# Completing a square for each off-diagonal term: 4 electrons in 4 orbitals of [H₃C···H···CH₂CH₃]⁻ with H1 1.20 Å from C2 and 1.49 Å from C6

The reacting complex [H₃C···H···CH₂CH₃]⁻, with H1 1.20 Å from C2 and 1.49 Å from C6, in a straight line. Bond lengths in Å: C2–H4 1.08. We keep 4 electrons in 4 localized RHF/6-31G* orbitals, and freeze the other 24. Filled in the mean field: 1 = σ(C2–H4), 2 = σ(H1–C2). Empty: 3 = σ*(C2–H4), 4 = σ*(C2–H1–C6). Only the repulsion integrals that round to at least 40 millihartree in size are kept, and the mean field of the others is included in h.

H = Σ h_pq E_pq + ½ Σ (pq|rs) (E_pq E_rs − δ_qr E_ps), where E_pq = a†_p↑ a_q↑ + a†_p↓ a_q↓. It is defined by these rounded integrals, in units of 10 millihartree, with h_pq = h_qp and (pq|rs) = (qp|rs) = (rs|pq). Any others are zero.
h11 = −194, h22 = −178, h33 = −110, h44 = −69, h12 = −9, h13 = −19, h24 = −16
(11|11) = 68, (11|22) = 42, (11|33) = 63, (11|44) = 35, (22|22) = 65, (22|33) = 44, (22|44) = 57, (33|33) = 63, (33|44) = 37, (44|44) = 63
(13|13) = 15, (24|24) = 13
(11|24) = 8, (22|13) = 10, (33|24) = 9, (44|13) = 8, (44|24) = −7

Proved bounds are rounded outwards, the gaps between them come from the printed numbers, and a number after “at most” is rounded up. Means, estimates and other approximate numbers below are rounded one at a time, so a list of them can miss its exact total in the last digit, and one that shows as zero may just be small. The bounds and gains that are used to compare choices come from unrounded coefficients, so a proof with rounded ones can differ from them. Choices that are combined are tuned again together, so their gains do not simply add.

The aim is to bound the lowest energy E with two up and two down electrons from below, by using the Cauchy–Schwarz inequality to trade every term that moves electrons for terms that only count them.

## A trial state

H is small enough to diagonalize numerically, so we use the ground state and its energy to choose a short trial state, allowing up to nine configurations and 30 determinants in all. For an upper bound, mix these configurations, where |↑2↓0⟩ means a†_1↑ a†_2↑ a†_2↓ a†_3↓ acting on the vacuum, and so on:
φ1 = |2200⟩
φ2 = |0220⟩
φ3 = |2002⟩
φ4 = |↑2↓0⟩ − |↓2↑0⟩
The determinant |2200⟩ has the energy −2·194 − 2·178 + 68 + 65 + 4·42 = −443. By the Slater–Condon rules, the lower triangle of ⟨φi|H + 443|φj⟩ is
φ1: 0
φ2: 15, 171
φ3: 13, 0, 188
φ4: 2, 2, 0, 196
Take ψ = 100 φ1 − 9 φ2 − 7 φ3 − φ4. Then ⟨ψ|H + 443|ψ⟩ = −22305 and ⟨ψ|ψ⟩ = 10132, so E ≤ −443 − 22305/10132 ≤ −445.20.

## The terms to pay for

Write a1 = a_1↑ and b1 = a_1↓, x1 = a1†a1 and y1 = b1†b1 for their occupations, x1′ = 1 − x1, and so on. Let D be the part of H that is diagonal in these occupations. The ground state can be taken even or odd under reversing all spins. Then a term and its mirror image have the same mean, so we add their coefficients, and we average over each determinant and its mirror image. Measured from −443, D has the values
|2200⟩ 0, |2↑↓0⟩ 74, |↑2↓0⟩ 83, |2↑0↓⟩ 87, |↑20↓⟩ 109, |↑↓↑↓⟩ 142, |↑↓20⟩ 155, |20↑↓⟩ 162, |↑↓↓↑⟩ 170, |↑↑↓↓⟩ 170, |0220⟩ 171, |2020⟩ 188, |2002⟩ 188, |02↑↓⟩ 199, |↑↓02⟩ 209, |↑02↓⟩ 243, |0↑2↓⟩ 258, |↑0↓2⟩ 271, |0202⟩ 279, |0↑↓2⟩ 299, |0022⟩ 359

The amplitude of a single hop can depend on the other occupations. Wherever the hop can act, we can rewrite it by using x + x′ = 1 and the fixed numbers of electrons: the x add up to 2 and the y add up to 2. We choose the form whose pieces will be cheapest, which usually means factors that are rarely 1 in ψ:
a2†a1: −18 becomes −18 x3′ − 18 x3
a3†a1: −38 + 20 x2 + 20 y2 + 16 x4 + 16 y4 becomes 2 y1′ − 4 x2′ − 18 y2′ + 2 y3′ + 14 y4
a4†a2: −32 + 16 x1 + 16 y1 + 18 x3 + 18 y3 − 14 y4 becomes 2 x1′ + 16 y2′ + 2 y3 − 30 y4

The rest of H is then Σ t (X + X†), with these terms.

| term | X | t | 2t ⟨X⟩ in ψ |
| --- | --- | --- | --- |
| 1 | a1†b3†b1a3 | 15 | 0.00 |
| 2 | a2†b4†b2a4 | 13 | 0.00 |
| 3 | a3†b3†b1a1 | 15 | −2.66 |
| 4 | a4†b4†b2a2 | 13 | −1.80 |
| 5 | x3a2†a1 | −18 | 0.00 |
| 6 | x3′a2†a1 | −18 | 0.00 |
| 7 | y1′a3†a1 | 2 | 0.00 |
| 8 | x2′a3†a1 | −4 | 0.00 |
| 9 | y2′a3†a1 | −18 | 0.00 |
| 10 | y3′a3†a1 | 2 | −0.04 |
| 11 | y4a3†a1 | 14 | 0.00 |
| 12 | x1′a4†a2 | 2 | 0.00 |
| 13 | y2′a4†a2 | 16 | 0.00 |
| 14 | y3a4†a2 | 2 | 0.00 |
| 15 | y4a4†a2 | −30 | 0.00 |

## Choosing how to factor each term

If X = ±A†B, and α and β are positive with αβ ≥ t², then
α A†A + β B†B + t (X + X†) = (αA ± tB)†(αA ± tB)/α + (β − t²/α) B†B ≥ 0.
So the term can be traded for −α A†A − β B†B, which is diagonal. In a state where these two have the means p and q, the best ratio is α/β = q/p, and the trade costs 2|t| √(pq). We want the factoring with the smallest pq, among those with at most two fermion operators in each factor. To estimate p and q, use ψ, adding 0.001 to the probability of every determinant, without normalizing again, so that none is free.

Term 1, a1†b3†b1a3:
(b3a1)†(b1a3): ⟨x1y3⟩ ≈ 0.009 and ⟨x3y1⟩ ≈ 0.009, which costs about 0.27
−(b1†a1)†(b3†a3): ⟨x1y1′⟩ ≈ 0.009 and ⟨x3y3′⟩ ≈ 0.009, which costs about 0.27
(a3†a1)†(b3†b1): ⟨x1x3′⟩ ≈ 1.004 and ⟨y1y3′⟩ ≈ 1.004, which costs about 30.12
(b1†b3)†(a1†a3): ⟨y1′y3⟩ ≈ 0.020 and ⟨x1′x3⟩ ≈ 0.020, which costs about 0.60
−(a3†b3)†(a1†b1): ⟨x3′y3⟩ ≈ 0.009 and ⟨x1′y1⟩ ≈ 0.009, which costs about 0.27
(a3†b1†)†(a1†b3†): ⟨x3′y1′⟩ ≈ 0.009 and ⟨x1′y3′⟩ ≈ 0.009, which costs about 0.27
Take (b3a1)†(b1a3).

Term 3, a3†b3†b1a1:
(b3a3)†(b1a1): ⟨x3y3⟩ ≈ 0.017 and ⟨x1y1⟩ ≈ 1.001, which costs about 3.91
−(b1†a3)†(b3†a1): ⟨x3y1′⟩ ≈ 0.017 and ⟨x1y3′⟩ ≈ 1.001, which costs about 3.91
(a1†a3)†(b3†b1): ⟨x1′x3⟩ ≈ 0.0201 and ⟨y1y3′⟩ ≈ 1.0039, which costs about 4.26
(b1†b3)†(a3†a1): ⟨y1′y3⟩ ≈ 0.0201 and ⟨x1x3′⟩ ≈ 1.0039, which costs about 4.26
−(a1†b3)†(a3†b1): ⟨x1′y3⟩ ≈ 0.017 and ⟨x3′y1⟩ ≈ 1.001, which costs about 3.91
(a1†b1†)†(a3†b3†): ⟨x1′y1′⟩ ≈ 0.017 and ⟨x3′y3′⟩ ≈ 1.001, which costs about 3.91
Take (b3a3)†(b1a1).

Term 4, a4†b4†b2a2:
(b4a4)†(b2a2): ⟨x4y4⟩ ≈ 0.0138 and ⟨x2y2⟩ ≈ 1.0042, which costs about 3.06
−(b2†a4)†(b4†a2): ⟨x4y2′⟩ ≈ 0.0138 and ⟨x2y4′⟩ ≈ 1.0042, which costs about 3.06
(a2†a4)†(b4†b2): ⟨x2′x4⟩ ≈ 0.01684 and ⟨y2y4′⟩ ≈ 1.00716, which costs about 3.39
(b2†b4)†(a4†a2): ⟨y2′y4⟩ ≈ 0.01684 and ⟨x2x4′⟩ ≈ 1.00716, which costs about 3.39
−(a2†b4)†(a4†b2): ⟨x2′y4⟩ ≈ 0.0138 and ⟨x4′y2⟩ ≈ 1.0042, which costs about 3.06
(a2†b2†)†(a4†b4†): ⟨x2′y2′⟩ ≈ 0.0138 and ⟨x4′y4′⟩ ≈ 1.0042, which costs about 3.06
Take (b4a4)†(b2a2).

Term 9, y2′a3†a1:
(b2†a3)†(b2†a1): ⟨x3y2′⟩ ≈ 0.009 and ⟨x1y2′⟩ ≈ 0.014, which costs about 0.40
−(a1†b2†)†(a3†b2†): ⟨x1′y2′⟩ ≈ 0.009 and ⟨x3′y2′⟩ ≈ 0.014, which costs about 0.40
(y2′)†(a3†a1): ⟨y2′⟩ ≈ 0.0228 and ⟨x1x3′⟩ ≈ 1.0039, which costs about 5.45
(a1†a3)†(y2′): ⟨x1′x3⟩ ≈ 0.020 and ⟨y2′⟩ ≈ 0.023, which costs about 0.77
Take (b2†a3)†(b2†a1).

Term 15, y4a4†a2:
(b4a4)†(b4a2): ⟨x4y4⟩ ≈ 0.014 and ⟨x2y4⟩ ≈ 0.009, which costs about 0.67
−(a2†b4)†(a4†b4): ⟨x2′y4⟩ ≈ 0.014 and ⟨x4′y4⟩ ≈ 0.009, which costs about 0.67
(y4)†(a4†a2): ⟨y4⟩ ≈ 0.02284 and ⟨x2x4′⟩ ≈ 1.00716, which costs about 9.10
(a2†a4)†(y4): ⟨x2′x4⟩ ≈ 0.01684 and ⟨y4⟩ ≈ 0.02284, which costs about 1.18
Take (b4a4)†(b4a2).

## Balancing the squares

Factor the other terms by the same rule. The bound will be the lowest value of what is left of D, so no determinant may be lowered too far. Each proof is tuned with a small margin for rounding and a slight preference for small α and β, which can lower its bound a little. With the ratios that suit ψ, |2020⟩ would be left at about −23.5. Shifting the ratios numerically, to make the lowest value as high as possible, gives these.

| term | t | X | α A†A | β B†B | slack in ψ |
| --- | --- | --- | --- | --- | --- |
| 1 | 15 | (b3a1)†(b1a3) | 15 x1y3 | 15 x3y1 | 0.01 |
| 2 | 13 | (b4a2)†(b2a4) | 13 x2y4 | 13 x4y2 | 0.00 |
| 3 | 15 | (b3a3)†(b1a1) | 107 x3y3 | 2.11 x1y1 | 0.28 |
| 4 | 13 | (b4a4)†(b2a2) | 116 x4y4 | 1.46 x2y2 | 0.22 |
| 5 | −18 | (a3a2)†(a3a1) | 21.8 x2x3 | 14.87 x1x3 | 0.18 |
| 6 | −18 | −(a1†a3†)†(a2†a3†) | 27 x1′x3′ | 12 x2′x3′ | 0.06 |
| 7 | 2 | (b1†a3)†(b1†a1) | 2.34 x3y1′ | 1.71 x1y1′ | 0.02 |
| 8 | −4 | (a1†a2†)†(a2†a3†) | 15.3 x1′x2′ | 1.05 x2′x3′ | 0.01 |
| 9 | −18 | (b2†a3)†(b2†a1) | 15.58 x3y2′ | 20.8 x1y2′ | 0.10 |
| 10 | 2 | (b3†a3)†(b3†a1) | 70 x3y3′ | 0.06 x1y3′ | 0.03 |
| 11 | 14 | (b4a3)†(b4a1) | 53.8 x3y4 | 3.65 x1y4 | 0.02 |
| 12 | 2 | −(a1†a2†)†(a1†a4†) | 7.5 x1′x2′ | 0.54 x1′x4′ | 0.00 |
| 13 | 16 | (b2†a4)†(b2†a2) | 18.8 x4y2′ | 13.62 x2y2′ | 0.09 |
| 14 | 2 | (b3a4)†(b3a2) | 7.8 x4y3 | 0.52 x2y3 | 0.00 |
| 15 | −30 | (b4a4)†(b4a2) | 16.37 x4y4 | 55 x2y4 | 0.08 |

What is left of D is
|2200⟩ −3.63, |2↑↓0⟩ −3.045, |↑2↓0⟩ 19.255, |2↑0↓⟩ 18.77, |↑20↓⟩ 50.83, |↑↓↑↓⟩ 34.915, |↑↓20⟩ −2.49, |20↑↓⟩ 25.285, |↑↓↓↑⟩ 15.55, |↑↑↓↓⟩ 47.95, |0220⟩ 37.34, |2020⟩ −2.36, |2002⟩ −2.84, |02↑↓⟩ 65.14, |↑↓02⟩ −2.815, |↑02↓⟩ 32.135, |0↑2↓⟩ 39.93, |↑0↓2⟩ 0.235, |0202⟩ 37.17, |0↑↓2⟩ 17.79, |0022⟩ −1.49
Its lowest value gives E ≥ −443 − 3.63 = −446.63. That is at most 1.43 below the upper bound. The slacks in the table account for 1.10, and determinants that are left above the lowest for 0.34. Rounding accounts for the remaining −0.01.

## Looking for better squares

No ratios can do much better with these squares, because they can't rule out a mixture of determinants with about these probabilities, each including its mirror image, in which the terms lower the energy by as much as the squares allow:
|2200⟩ 0.968, |2↑↓0⟩ 0.0015, |↑↓20⟩ 0.015, |2020⟩ 0.0029, |2002⟩ 0.0045, |↑↓02⟩ 0.0070, |0022⟩ 0.00054
These are rounded, and any under 0.000001 are left out, so they may not add up to exactly 1.

A new square can help only if it rules that mixture out.
- Another factoring can help only if its pq is smaller for the mixture.
- Putting 1 = a†a + aa† between A† and B, for any spin orbital, gives factors with one more fermion operator, which lower fewer determinants.
- A square of two products lets its term lower the energy, whatever its sign in ψ. If the term doesn't really lower the energy, add a third product that cancels the other two on ψ. Its cross terms change other terms' coefficients.

For each term, we scan all the other factorings, and all the ways to insert 1 just once in its present factoring, to find which cost least for the mixture. We also scan the terms' factors for a third product that cancels well. The candidates are the most promising few of each kind, judged by their costs and by the terms' signs in ψ.

With the best unrounded ratios, the squares so far give about −446.58. Here are the candidates that the scan picks, with costs from the unrounded probabilities, and each with the rise from that when all the ratios are balanced again (computed, not proved).
1. Factor some of term 3 as (a1†b1†)†(a3†b3†). Its cost for the mixture goes from 4.06 to 0.69. Rise: 0.59.
2. Insert x1 + x1′ in term 3, for −(a1†b3a3)†(x1b1). Its cost for the mixture goes from 4.06 to 2.69. Rise: 0.61.
3. Factor some of term 4 as (a2†b2†)†(a4†b4†). Its cost for the mixture goes from 2.81 to 2.29. Rise: 0.00.
4. Insert x1 + x1′ in term 4, for (b4a4a1)†(b2a2a1) + (a1†b4a4)†(a1†b2a2). Its cost for the mixture goes from 2.81 to 2.29. Rise: 0.18.
5. Insert x4 + x4′ in term 15, for −(x4b4)†(a4†b4a2). Its cost for the mixture goes from 0.39 to 0.00. Rise: 0.16.
We add them in turn, largest rise first, and keep up to four that each gain more than 0.03 plus 6% of the gap to the upper bound, both alone and on top of those already kept. If together they close less than 15% of that gap, we keep none.
Take candidates 2 and 4, for a bound of about −445.69. The other large rises overlap with these.

What can't be ruled out now is a mixture of determinants with about these probabilities, each including its mirror image, in which the terms lower the energy by as much as the squares allow:
|2200⟩ 0.979, |2↑↓0⟩ 0.0031, |0220⟩ 0.0051, |2002⟩ 0.0078, |↑↓02⟩ 0.0011, |0↑2↓⟩ 0.0037
These are rounded, and any under 0.000001 are left out, so they may not add up to exactly 1.

With the best unrounded ratios, the squares so far give about −445.69. Here are the candidates that the scan picks, with costs from the unrounded probabilities, and each with the rise from that when all the ratios are balanced again (computed, not proved).
1. Factor some of term 4 as (a2†b2†)†(a4†b4†). Its cost for the mixture goes from 2.38 to 2.28. Rise: 0.02.
2. Insert y1 + y1′ in term 9, for (b2†b1a3)†(b2†b1a1) + (b1†b2†a3)†(b1†b2†a1). Its cost for the mixture goes from 0.15 to 0.00. Rise: 0.06.
3. Factor some of term 10 as −(a1†b3†)†(a3†b3†). Its cost for the mixture goes from 0.16 to 0.09. Rise: 0.01.
4. Insert x1 + x1′ in term 10, for −(a1†b3†a3)†(x1b3†). Its cost for the mixture goes from 0.16 to 0.00. Rise: 0.06.
5. Insert x1 + x1′ in term 15, for (b4a4a1)†(b4a2a1) + (a1†b4a4)†(a1†b4a2). Its cost for the mixture goes from 0.28 to 0.07. Rise: 0.10.
Take candidate 5, for a bound of about −445.59.

We allow only two rounds, so we stop here.

## The improved proof

| term | t | X | α A†A | β B†B | slack in ψ |
| --- | --- | --- | --- | --- | --- |
| 1 | 15 | (b3a1)†(b1a3) | 15 x1y3 | 15 x3y1 | 0.01 |
| 2 | 13 | (b4a2)†(b2a4) | 13 x2y4 | 13 x4y2 | 0.00 |
| 3 | 15 | −(a1†b3a3)†(x1b1) | 158 x1′x3y3 | 1.43 x1y1 | 0.02 |
| 4 | 13 | (b4a4a1)†(b2a2a1) | 152 x1x4y4 | 1.12 x1x2y2 | 0.04 |
| 4 | 13 | (a1†b4a4)†(a1†b2a2) | 47.3 x1′x4y4 | 3.58 x1′x2y2 | 0.03 |
| 5 | −18 | (a3a2)†(a3a1) | 8.98 x2x3 | 36.1 x1x3 | 0.07 |
| 6 | −18 | −(a1†a3†)†(a2†a3†) | 74.4 x1′x3′ | 4.36 x2′x3′ | 0.02 |
| 7 | 2 | (b1†a3)†(b1†a1) | 0.63 x3y1′ | 6.4 x1y1′ | 0.01 |
| 8 | −4 | (a1†a2†)†(a2†a3†) | 11.5 x1′x2′ | 1.4 x2′x3′ | 0.01 |
| 9 | −18 | (b2†a3)†(b2†a1) | 46.2 x3y2′ | 7.02 x1y2′ | 0.03 |
| 10 | 2 | (b3†a3)†(b3†a1) | 50 x3y3′ | 0.08 x1y3′ | 0.04 |
| 11 | 14 | (b4a3)†(b4a1) | 40.9 x3y4 | 4.8 x1y4 | 0.02 |
| 12 | 2 | −(a1†a2†)†(a1†a4†) | 6 x1′x2′ | 0.67 x1′x4′ | 0.01 |
| 13 | 16 | (b2†a4)†(b2†a2) | 9.89 x4y2′ | 25.9 x2y2′ | 0.05 |
| 14 | 2 | (b3a4)†(b3a2) | 6.5 x4y3 | 0.62 x2y3 | 0.01 |
| 15 | −30 | (b4a4a1)†(b4a2a1) | 8.5 x1x4y4 | 106 x1x2y4 | 0.04 |
| 15 | −30 | (a1†b4a4)†(a1†b4a2) | 32.7 x1′x4y4 | 27.53 x1′x2y4 | 0.00 |

What is left of D is
|2200⟩ −2.63, |2↑↓0⟩ −2.29, |↑2↓0⟩ 32.315, |2↑0↓⟩ −2.25, |↑20↓⟩ −2.19, |↑↓↑↓⟩ 13.89, |↑↓20⟩ −1.75, |20↑↓⟩ 38.435, |↑↓↓↑⟩ 32.58, |↑↑↓↓⟩ 32.88, |0220⟩ −1.48, |2020⟩ 67.25, |2002⟩ −1.48, |02↑↓⟩ 77.305, |↑↓02⟩ −1.63, |↑02↓⟩ 37.93, |0↑2↓⟩ −1.03, |↑0↓2⟩ 33.32, |0202⟩ 67.49, |0↑↓2⟩ 79.065, |0022⟩ −0.62
Its lowest value gives E ≥ −443 − 2.63 = −445.63. That is at most 0.43 below the upper bound. The slacks in the table account for 0.41, and determinants that are left above the lowest for 0.02.

## Result

So −445.63 ≤ E ≤ −445.20 is proved for this Hamiltonian. The window is 0.43 wide (about 4.3 millihartree), against the 2.2 by which the upper bound lies below the lowest determinant. Diagonalizing in floating point gives E ≈ −445.23, which isn't part of the proof.

# The same method for 4 electrons in 4 orbitals of [H₃C···H···CH₂CH₃]⁻ with H1 2.37 Å from C2 and 1.09 Å from C6

The reacting complex [H₃C···H···CH₂CH₃]⁻, with H1 2.37 Å from C2 and 1.09 Å from C6, in a straight line. Bond lengths in Å: C2–H4 1.08. We keep 4 electrons in 4 localized RHF/6-31G* orbitals, and freeze the other 24. Filled in the mean field: 1 = σ(C2–H4), 2 = sp(C2). Empty: 3 = σ*(C2–H4), 4 = σ*(H1–C6). Only the repulsion integrals that round to at least 40 millihartree in size are kept, and the mean field of the others is included in h.

H = Σ h_pq E_pq + ½ Σ (pq|rs) (E_pq E_rs − δ_qr E_ps), where E_pq = a†_p↑ a_q↑ + a†_p↓ a_q↓. It is defined by these rounded integrals, in units of 10 millihartree, with h_pq = h_qp and (pq|rs) = (qp|rs) = (rs|pq). Any others are zero.
h11 = −185, h22 = −139, h33 = −102, h44 = −4, h12 = −6, h13 = −18, h24 = 16, h34 = 1
(11|11) = 67, (11|22) = 41, (11|33) = 62, (11|44) = 19, (22|22) = 55, (22|33) = 44, (22|44) = 28, (33|33) = 63, (33|44) = 20, (44|44) = 63
(13|13) = 15
(11|24) = −5, (22|13) = 9, (22|24) = −6, (33|24) = −6, (44|24) = 5

The aim is to bound the lowest energy E with two up and two down electrons from below, by using the Cauchy–Schwarz inequality to trade every term that moves electrons for terms that only count them.

## A trial state

H is small enough to diagonalize numerically, so we use the ground state and its energy to choose a short trial state, allowing up to nine configurations and 30 determinants in all. For an upper bound, mix these configurations, where |2200⟩ means a†_1↑ a†_1↓ a†_2↑ a†_2↓ acting on the vacuum, and so on:
φ1 = |2200⟩
φ2 = |0220⟩
The determinant |2200⟩ has the energy −2·185 − 2·139 + 67 + 55 + 4·41 = −362. By the Slater–Condon rules, the lower triangle of ⟨φi|H + 362|φj⟩ is
φ1: 0
φ2: 15, 174
Take ψ = 50 φ1 − 4 φ2. Then ⟨ψ|H + 362|ψ⟩ = −3216 and ⟨ψ|ψ⟩ = 2516, so E ≤ −362 − 3216/2516 ≤ −363.27.

## The terms to pay for

The ground state can be taken even or odd under reversing all spins. Then a term and its mirror image have the same mean, so we add their coefficients, and we average over each determinant and its mirror image. Measured from −362, D has the values
|2200⟩ 0, |2↑↓0⟩ 53, |2↑0↓⟩ 64, |↑2↓0⟩ 84, |↑20↓⟩ 107, |20↑↓⟩ 120, |↑↓↑↓⟩ 131, |↑↓20⟩ 135, |2020⟩ 136, |↑↓↓↑⟩ 146, |↑↑↓↓⟩ 146, |0220⟩ 174, |2002⟩ 190, |02↑↓⟩ 197, |↑02↓⟩ 200, |↑↓02⟩ 228, |0↑2↓⟩ 234, |↑0↓2⟩ 270, |0202⟩ 306, |0↑↓2⟩ 316, |0022⟩ 356

The amplitude of a single hop can depend on the other occupations. Wherever the hop can act, we can rewrite it by using x + x′ = 1 and the fixed numbers of electrons: the x add up to 2 and the y add up to 2. We choose the form whose pieces will be cheapest, which usually means factors that are rarely 1 in ψ:
a2†a1: −12 becomes −12 x3′ − 12 x3
a3†a1: −36 + 18 x2 + 18 y2 becomes −18 x2′ − 18 y2′
a4†a2: 32 − 10 x1 − 10 y1 − 12 y2 − 12 x3 − 12 y3 + 10 y4 becomes −2 x1′ − 2 y1′ + 22 y4
a4†a3: 2 becomes 2 x1′ + 2 x1

The rest of H is then Σ t (X + X†), with these terms.

| term | X | t | 2t ⟨X⟩ in ψ |
| --- | --- | --- | --- |
| 1 | a1†b3†b1a3 | 15 | 0.00 |
| 2 | a3†b3†b1a1 | 15 | −2.38 |
| 3 | x3a2†a1 | −12 | 0.00 |
| 4 | x3′a2†a1 | −12 | 0.00 |
| 5 | x2′a3†a1 | −18 | 0.00 |
| 6 | y2′a3†a1 | −18 | 0.00 |
| 7 | x1′a4†a2 | −2 | 0.00 |
| 8 | y1′a4†a2 | −2 | 0.00 |
| 9 | y4a4†a2 | 22 | 0.00 |
| 10 | x1a4†a3 | 2 | 0.00 |
| 11 | x1′a4†a3 | 2 | 0.00 |

## Choosing how to factor each term

Term 1, a1†b3†b1a3:
(b3a1)†(b1a3): ⟨x1y3⟩ ≈ 0.009 and ⟨x3y1⟩ ≈ 0.009, which costs about 0.27
−(b1†a1)†(b3†a3): ⟨x1y1′⟩ ≈ 0.009 and ⟨x3y3′⟩ ≈ 0.009, which costs about 0.27
(a3†a1)†(b3†b1): ⟨x1x3′⟩ ≈ 1.0056 and ⟨y1y3′⟩ ≈ 1.0056, which costs about 30.17
(b1†b3)†(a1†a3): ⟨y1′y3⟩ ≈ 0.0184 and ⟨x1′x3⟩ ≈ 0.0184, which costs about 0.55
−(a3†b3)†(a1†b1): ⟨x3′y3⟩ ≈ 0.009 and ⟨x1′y1⟩ ≈ 0.009, which costs about 0.27
(a3†b1†)†(a1†b3†): ⟨x3′y1′⟩ ≈ 0.009 and ⟨x1′y3′⟩ ≈ 0.009, which costs about 0.27
Take (b3a1)†(b1a3).

Term 2, a3†b3†b1a1:
(b3a3)†(b1a1): ⟨x3y3⟩ ≈ 0.01536 and ⟨x1y1⟩ ≈ 1.00264, which costs about 3.72
−(b1†a3)†(b3†a1): ⟨x3y1′⟩ ≈ 0.01536 and ⟨x1y3′⟩ ≈ 1.00264, which costs about 3.72
(a1†a3)†(b3†b1): ⟨x1′x3⟩ ≈ 0.0184 and ⟨y1y3′⟩ ≈ 1.0056, which costs about 4.08
(b1†b3)†(a3†a1): ⟨y1′y3⟩ ≈ 0.0184 and ⟨x1x3′⟩ ≈ 1.0056, which costs about 4.08
−(a1†b3)†(a3†b1): ⟨x1′y3⟩ ≈ 0.01536 and ⟨x3′y1⟩ ≈ 1.00264, which costs about 3.72
(a1†b1†)†(a3†b3†): ⟨x1′y1′⟩ ≈ 0.01536 and ⟨x3′y3′⟩ ≈ 1.00264, which costs about 3.72
Take (b3a3)†(b1a1).

Term 6, y2′a3†a1:
(b2†a3)†(b2†a1): ⟨x3y2′⟩ ≈ 0.009 and ⟨x1y2′⟩ ≈ 0.009, which costs about 0.32
−(a1†b2†)†(a3†b2†): ⟨x1′y2′⟩ ≈ 0.009 and ⟨x3′y2′⟩ ≈ 0.009, which costs about 0.32
(y2′)†(a3†a1): ⟨y2′⟩ ≈ 0.018 and ⟨x1x3′⟩ ≈ 1.006, which costs about 4.84
(a1†a3)†(y2′): ⟨x1′x3⟩ ≈ 0.018 and ⟨y2′⟩ ≈ 0.018, which costs about 0.65
Take (b2†a3)†(b2†a1).

Term 9, y4a4†a2:
(b4a4)†(b4a2): ⟨x4y4⟩ ≈ 0.009 and ⟨x2y4⟩ ≈ 0.009, which costs about 0.40
−(a2†b4)†(a4†b4): ⟨x2′y4⟩ ≈ 0.009 and ⟨x4′y4⟩ ≈ 0.009, which costs about 0.40
(y4)†(a4†a2): ⟨y4⟩ ≈ 0.018 and ⟨x2x4′⟩ ≈ 1.012, which costs about 5.94
(a2†a4)†(y4): ⟨x2′x4⟩ ≈ 0.012 and ⟨y4⟩ ≈ 0.018, which costs about 0.65
Take (b4a4)†(b4a2).

## Balancing the squares

Factor the other terms by the same rule. With the ratios that suit ψ, |2020⟩ would be left at about −72.3. Shifting the ratios numerically, to make the lowest value as high as possible, gives these.

| term | t | X | α A†A | β B†B | slack in ψ |
| --- | --- | --- | --- | --- | --- |
| 1 | 15 | (b3a1)†(b1a3) | 15 x1y3 | 15 x3y1 | 0.00 |
| 2 | 15 | (b3a3)†(b1a1) | 67.8 x3y3 | 3.32 x1y1 | 1.35 |
| 3 | −12 | (a3a2)†(a3a1) | 89.1 x2x3 | 1.62 x1x3 | 0.57 |
| 4 | −12 | −(a1†a3†)†(a2†a3†) | 12 x1′x3′ | 12 x2′x3′ | 0.00 |
| 5 | −18 | (a1†a2†)†(a2†a3†) | 18 x1′x2′ | 18 x2′x3′ | 0.00 |
| 6 | −18 | (b2†a3)†(b2†a1) | 17.91 x3y2′ | 18.1 x1y2′ | 0.00 |
| 7 | −2 | −(a1†a2†)†(a1†a4†) | 5.8 x1′x2′ | 0.69 x1′x4′ | 0.00 |
| 8 | −2 | (b1†a4)†(b1†a2) | 2 x4y1′ | 2 x2y1′ | 0.01 |
| 9 | 22 | (b4a4)†(b4a2) | 22 x4y4 | 22 x2y4 | 0.00 |
| 10 | 2 | (a4a1)†(a3a1) | 43 x1x4 | 0.1 x1x3 | 0.00 |
| 11 | 2 | −(a1†a3†)†(a1†a4†) | 5.8 x1′x3′ | 0.69 x1′x4′ | 0.00 |

What is left of D is
|2200⟩ −3.32, |2↑↓0⟩ 24.77, |2↑0↓⟩ 4.13, |↑2↓0⟩ 22.76, |↑20↓⟩ 86.1, |20↑↓⟩ 37.265, |↑↓↑↓⟩ 121.24, |↑↓20⟩ −2.855, |2020⟩ −2.85, |↑↓↓↑⟩ 28.305, |↑↑↓↓⟩ 98.05, |0220⟩ 13.72, |2002⟩ 73.58, |02↑↓⟩ 128.86, |↑02↓⟩ 77.48, |↑↓02⟩ 148.6, |0↑2↓⟩ 87.105, |↑0↓2⟩ 165.595, |0202⟩ 240.2, |0↑↓2⟩ 259.2, |0022⟩ 222.49
Its lowest value gives E ≥ −362 − 3.32 = −365.32. That is at most 2.05 below the upper bound. The slacks in the table account for 1.93, and determinants that are left above the lowest for 0.11. Rounding accounts for the remaining 0.01.

## Looking for better squares

No ratios can do much better with these squares, because they can't rule out a mixture of determinants with about these probabilities, each including its mirror image, in which the terms lower the energy by as much as the squares allow:
|2200⟩ 0.952, |2↑0↓⟩ 0.000036, |↑↓20⟩ 0.0017, |2020⟩ 0.046, |2002⟩ 0.0000016, |↑02↓⟩ 0.0000011
These are rounded, and any under 0.000001 are left out, so they may not add up to exactly 1.

With the best unrounded ratios, the squares so far give about −365.29. Here are the candidates that the scan picks, with costs from the unrounded probabilities, and each with the rise from that when all the ratios are balanced again (computed, not proved).
1. Insert x3 + x3′ in term 1, for −(a3†b3a1)†(x3b1). Its cost for the mixture goes from 1.42 to 0.00. Rise: 0.92.
2. Factor some of term 2 as (a1†b1†)†(a3†b3†). Its cost for the mixture goes from 6.57 to 0.00. Rise: 1.99.
3. Insert x1 + x1′ in term 2, for −(a1†b3a3)†(x1b1). Its cost for the mixture goes from 6.57 to 0.87. Rise: 1.98.
4. Factor some of term 6 as −(a1†b2†)†(a3†b2†). Its cost for the mixture goes from 1.69 to 0.00. Rise: 1.07.
5. Insert x3 + x3′ in term 6, for −(x3b2†)†(a3†b2†a1). Its cost for the mixture goes from 1.69 to 0.03. Rise: 0.99.
Take candidate 2, for a bound of about −363.30.

We scan again, and try five candidates, but none adds enough to keep. The best would raise the bound by about 0.01 (computed, not proved).

## The improved proof

| term | t | X | α A†A | β B†B | slack in ψ |
| --- | --- | --- | --- | --- | --- |
| 1 | 15 | (b3a1)†(b1a3) | 15 x1y3 | 15 x3y1 | 0.00 |
| 2 | 0.5 | (b3a3)†(b1a1) | 5.7 x3y3 | 0.05 x1y1 | 0.01 |
| 2 | 14.5 | (a1†b1†)†(a3†b3†) | 166 x1′y1′ | 1.27 x3′y3′ | 0.01 |
| 3 | −12 | (a3a2)†(a3a1) | 2.3 x2x3 | 62.8 x1x3 | 0.01 |
| 4 | −12 | −(a1†a3†)†(a2†a3†) | 10.52 x1′x3′ | 13.7 x2′x3′ | 0.00 |
| 5 | −18 | (a1†a2†)†(a2†a3†) | 18 x1′x2′ | 18 x2′x3′ | 0.00 |
| 6 | −18 | (b2†a3)†(b2†a1) | 22.9 x3y2′ | 14.15 x1y2′ | 0.00 |
| 7 | −2 | −(a1†a2†)†(a1†a4†) | 17 x1′x2′ | 0.24 x1′x4′ | 0.00 |
| 8 | −2 | (b1†a4)†(b1†a2) | 15 x4y1′ | 0.27 x2y1′ | 0.00 |
| 9 | 22 | (b4a4)†(b4a2) | 25.1 x4y4 | 19.29 x2y4 | 0.00 |
| 10 | 2 | (a4a1)†(a3a1) | 3.31 x1x4 | 1.21 x1x3 | 0.00 |
| 11 | 2 | −(a1†a3†)†(a1†a4†) | 15 x1′x3′ | 0.27 x1′x4′ | 0.00 |

What is left of D is
|2200⟩ −1.32, |2↑↓0⟩ −1.13, |2↑0↓⟩ 28.455, |↑2↓0⟩ 67.46, |↑20↓⟩ 83.19, |20↑↓⟩ 29.84, |↑↓↑↓⟩ 86.235, |↑↓20⟩ 69.44, |2020⟩ −0.81, |↑↓↓↑⟩ 83.495, |↑↑↓↓⟩ 96.645, |0220⟩ −0.78, |2002⟩ 114.42, |02↑↓⟩ −0.58, |↑02↓⟩ 99.82, |↑↓02⟩ 154.22, |0↑2↓⟩ 14.665, |↑0↓2⟩ 168.87, |0202⟩ 53.55, |0↑↓2⟩ 69.86, |0022⟩ 86.3
Its lowest value gives E ≥ −362 − 1.32 = −363.32. That is at most 0.05 below the upper bound. The slacks in the table account for 0.03, and determinants that are left above the lowest for 0.00. Rounding accounts for the remaining 0.02.

## Result

So −363.32 ≤ E ≤ −363.27 is proved for this Hamiltonian. The window is 0.05 wide (about 0.50 millihartree), against the 1.27 by which the upper bound lies below the lowest determinant. Diagonalizing in floating point gives E ≈ −363.29, which isn't part of the proof.